Ground-state bootstrap of two coupled Kerr oscillators with one- and two-photon driving

Bosonic modes a and b have, with no cut-off on the number of quanta,
  H = a†²a² − 0.5(a† + a) + b†²b² − b†b + 2(b†² + b²) + 0.5(a†²b + b†a²) − (a†b† + ab).
Bound its lowest eigenvalue E₀ on both sides.

Bounds, including derived ones, are rounded outwards (lower ones down, upper ones up). Widths and growth factors come from the printed numbers.

Means are taken in a ground state, averaged over complex conjugation, so they are real. The equations of motion are
  [a, H] = 2a†a² + a†b − b† − 0.5
  [b, H] = 2b†b² + 0.5a² − a† + 4b† − b
Stationarity, ⟨[O, H]⟩ = 0, gives
  O = a: 2⟨a†a²⟩ + ⟨b†a⟩ − ⟨b⟩ − 0.5 = 0
  O = b: 2⟨b†b²⟩ + 0.5⟨a²⟩ − ⟨a⟩ + 3⟨b⟩ = 0
  O = a²: 4⟨a†a³⟩ + 2⟨a†ab⟩ + 2⟨a²⟩ − 2⟨b†a⟩ − ⟨a⟩ + ⟨b⟩ = 0
  O = a†b: −2⟨a†b†a²⟩ + 2⟨b†²ab⟩ + 0.5⟨a†a²⟩ − ⟨b†ab⟩ − ⟨a²⟩ + 4⟨ab⟩ − ⟨b†a⟩ + ⟨b²⟩ + 0.5⟨b⟩ = 0
  O = ab: 2⟨a†a²b⟩ + 2⟨b†ab²⟩ + 0.5⟨a³⟩ + ⟨b†²a⟩ − ⟨a†a⟩ − ⟨ab⟩ + 4⟨b†a⟩ − ⟨b†b⟩ − 0.5⟨b⟩ − 1 = 0
No operator lowers the ground energy, so ⟨O†[H, O]⟩ ≥ 0:
  O = a: −2⟨a†²a²⟩ − ⟨b†a²⟩ + ⟨ab⟩ + 0.5⟨a⟩ ≥ 0
  O = a†: 2⟨a†²a²⟩ + ⟨b†a²⟩ + 4⟨a†a⟩ − ⟨ab⟩ − 0.5⟨a⟩ ≥ 0
  O = b: −2⟨b†²b²⟩ − 0.5⟨b†a²⟩ + ⟨ab⟩ − 4⟨b²⟩ + ⟨b†b⟩ ≥ 0
  O = b†: 2⟨b†²b²⟩ + 0.5⟨b†a²⟩ − ⟨ab⟩ + 4⟨b²⟩ + 3⟨b†b⟩ − 1 ≥ 0
  O = a†a: −2⟨b†a²⟩ + ⟨ab⟩ + 0.5⟨a⟩ ≥ 0
  O = a†b: 2⟨a†²b†a²b⟩ − 2⟨a†b†²ab²⟩ − 0.5⟨a†b†a³⟩ + ⟨b†²a²b⟩ + ⟨a†a²b⟩ − 4⟨a†ab²⟩ + 5⟨a†b†ab⟩ − ⟨b†ab²⟩ − 2⟨b†²b²⟩ − 0.5⟨b†a²⟩ − 0.5⟨b†ab⟩ + 2⟨ab⟩ − 4⟨b²⟩ + ⟨b†b⟩ ≥ 0

By themselves, squares O†O with O above degree 2 add nothing, since their leading terms can't cancel. They count in the rows that impose both ⟨O†O⟩ ≥ 0 and ⟨O†[H, O]⟩ ≥ 0. The table has the least and greatest ⟨H⟩ that the constraints allow, for all O up to a degree, from exactly checked semidefinite duals. The width between them is relative to 0.271, the best upper bound's gain over the best coherent state, whose energy is about −10.476.

constraints | free moments | lower | upper | width | seconds
squares only | 37 | −10.855 | none | — | 0.03
both, degree 2 | 55 | −10.855 | −3.849 | 26 | 0.09
both, degree 3 | 126 | −10.763 | −10.619 | 0.53 | 2
both, degree 4 | 236 | −10.747124 | −10.7446 | 0.0093 | 31

A trial state with 30 oscillator states a mode gives E₀ ≤ −10.747080. With constraints left out at degree 3, each bound's distance from the opposite end of the best interval, [−10.747124, −10.747080], grows by the factor in brackets:

restriction | lower | upper
O above degree 2 only annihilates | −10.825 (×4.9) | −7.515 (×25)
O above degree 2 has at most one creation operator | −10.795 (×3.0) | −10.297 (×3.5)
no O above degree 2 mixes modes | −10.813 (×4.1) | −8.167 (×20)
⟨O†[H, O]⟩ ≥ 0 only to degree 2, stationarity kept | −10.776 (×1.8) | −10.469 (×2.2)
⟨O†O⟩ only to degree 2 | −10.834 (×5.5) | −7.782 (×23)

With ⟨H⟩ at most the trial state's energy, the constraints bound other means, beside uncertified values.

mean of | certified at degree 3 | an optimum with squares only
a†a | [1.644, 1.661] | 1.68
b†b | [3.074, 3.106] | 3.13
a†²a² | [2.302, 2.345] | 2.32
a† + a | [1.456, 1.475] | 1.47
a†² + a² | [−0.931, −0.900] | −0.89
a†b + b†a | [−3.468, −3.406] | −3.40
a†b† + ab | [3.883, 3.927] | 3.93
a†b†ab | [5.209, 5.278] | 5.42

The best coherent state, rounded to a = 0.7 − i and b = 0.1 + 1.7i, gives E₀ ≤ −10.460. The ratio ⟨a†²a²⟩/⟨a†a⟩² is in [0.834, 0.868], so the number distribution is narrower than Poisson's. The covariance of a†a and b†b is positive, in [0.04, 0.23].